Stark shift of methyl isocyanate at 8 kV/cm

Treat methyl isocyanate (SMILES CN=C=O) as a rigid rotor with principal axes a, b and c, ignoring nuclear spin. Its calculated dipole (B3LYP/def2-SVPD) is 3.13 D along the a axis and 0.55 D along the b axis. With no angular momentum about the field, a state is a function of the field's direction n = (x, y, z) in the frame (a, b, c). In GHz, with its rounded rotational constants, a coupling of 0.5034 per D·kV/cm and L = −i n×∇ on the unit sphere,

H = 96.49 L_x² + 4.211 L_y² + 4.142 L_z² − 12.6x − 2.2y.

Bound its lowest eigenvalue E, and how well 8 kV/cm orients the dipole. All claims are about this model, not about experiment.

Bounds, including derived ones and any figure marked "at least", are rounded outwards (lower ones down, upper ones up), and the field term's minimum is rounded down. Gaps and percentages come from the printed bounds.

The field term alone gives E ≥ −12.7907. To use the kinetic energy, take Barta's bound E ≥ min Hψ/ψ with ψ = exp(k·n). The linear part of this local energy is (8.353k_x − 12.6)x + (100.632k_y − 2.2)y, when k_z = 0, and the rest is −96.49(n×k)_x² − 4.211(n×k)_y² − 4.142(n×k)_z². Cancelling the linear part, with k ≈ (1.51, 0.0219, 0), proves E ≥ −9.63. The better choice k = (0.95, 0.021, 0) has

Hψ/ψ ≈ −4.6647x − 0.0867y − 0.0018x² + 0.1653xy − 3.7382y² − 3.843z².

Add 3.843(x² + y² + z² − 1), which is zero, and complete the squares:

3.841(x + 0.02151y − 0.6072)² + 0.1031(y + 0.06607)² + 2.041×10⁻⁵ z² − 5.2596.

Done in exact fractions, this gives E ≥ −5.260.

From above, k = (1.12, 0.02, 0) has |⟨n⟩| = coth 2|k| − 1/(2|k|) = 0.576553, with |k| = 1.12018, and energy (0.576553/1.12018)(4.1765·1.12² + 50.316·0.02² − 12.6·1.12 − 2.2·0.02). Hence E ≤ −4.579.

For a convergent ladder, keep the spherical harmonics up to J, and within the rest replace the field term by its minimum, about −12.7907. That lowers H and leaves only shell J + 1 coupled; higher shells lie above 4.142(J + 2)(J + 3) − 12.7907. At J = 0 the coupled levels solve E = −12.6²/[3(−4.44 − E)] − 2.2²/[3(87.84 − E)], the rest of shell 1 lies at 87.91, and the bound is the least of all these.

J | lower | Ritz (upper) | gap/|E| | time
0 | −9.9 | 0 | 214% | 6 ms
1 | −4.92 | −4.22 | 15% | 5 ms
2 | −4.620 | −4.606 | 0.30% | 5 ms
3 | −4.61673 | −4.61662 | 0.0024% | 7 ms
4 | −4.6167146 | −4.6167141 | 1.1×10⁻⁵% | 7 ms

So the exponentials miss E by 14% from below and 0.82% from above, and the ladder passes them at J = 1 and J = 2. Second-order perturbation theory, −(12.6²/8.353 + 2.2²/100.632)/3 = −6.35, is too low by at least 1.7. Harmonic libration about the field, with quanta 10.29 and 13.33, gives half their sum less 12.7907, or −0.981, too high by at least 3.6. Taken alone, the dipole along a gives [−4.6045, −4.6044] and the dipole along b gives [−0.016032, −0.016031]; their sum is too low by at least 0.0037.

E is concave in the field, and its slope against the relative field is −√(12.6² + 2.2²)⟨cos⟩, for the angle between dipole and field. At 7.92 and 8.08 kV/cm it is at least −4.54338 and −4.69034, against at most −4.61671 midway. So (−4.54338 + 4.61671)/0.01 ≤ √(12.6² + 2.2²)⟨cos⟩ ≤ (−4.61671 + 4.69034)/0.01, and for methyl isocyanate ⟨cos⟩ lies in [0.5733, 0.5757]. The last Ritz state has ⟨n⟩ = (0.581, 0.011, 0), uncertified, for a dipole along (0.985, 0.172, 0). The next eigenvalue of this H, 8.353 above E without a field, lies in [10.34701, 10.34703] by the last row's matrices, which is 14.9637 to 14.9638 above it.

Gaps and ratios use the printed bounds unless stated. Intermediate decimals and uncertified values are each rounded from full precision. The comparisons with E use the table's best bounds, which are tighter than the worked exponentials'.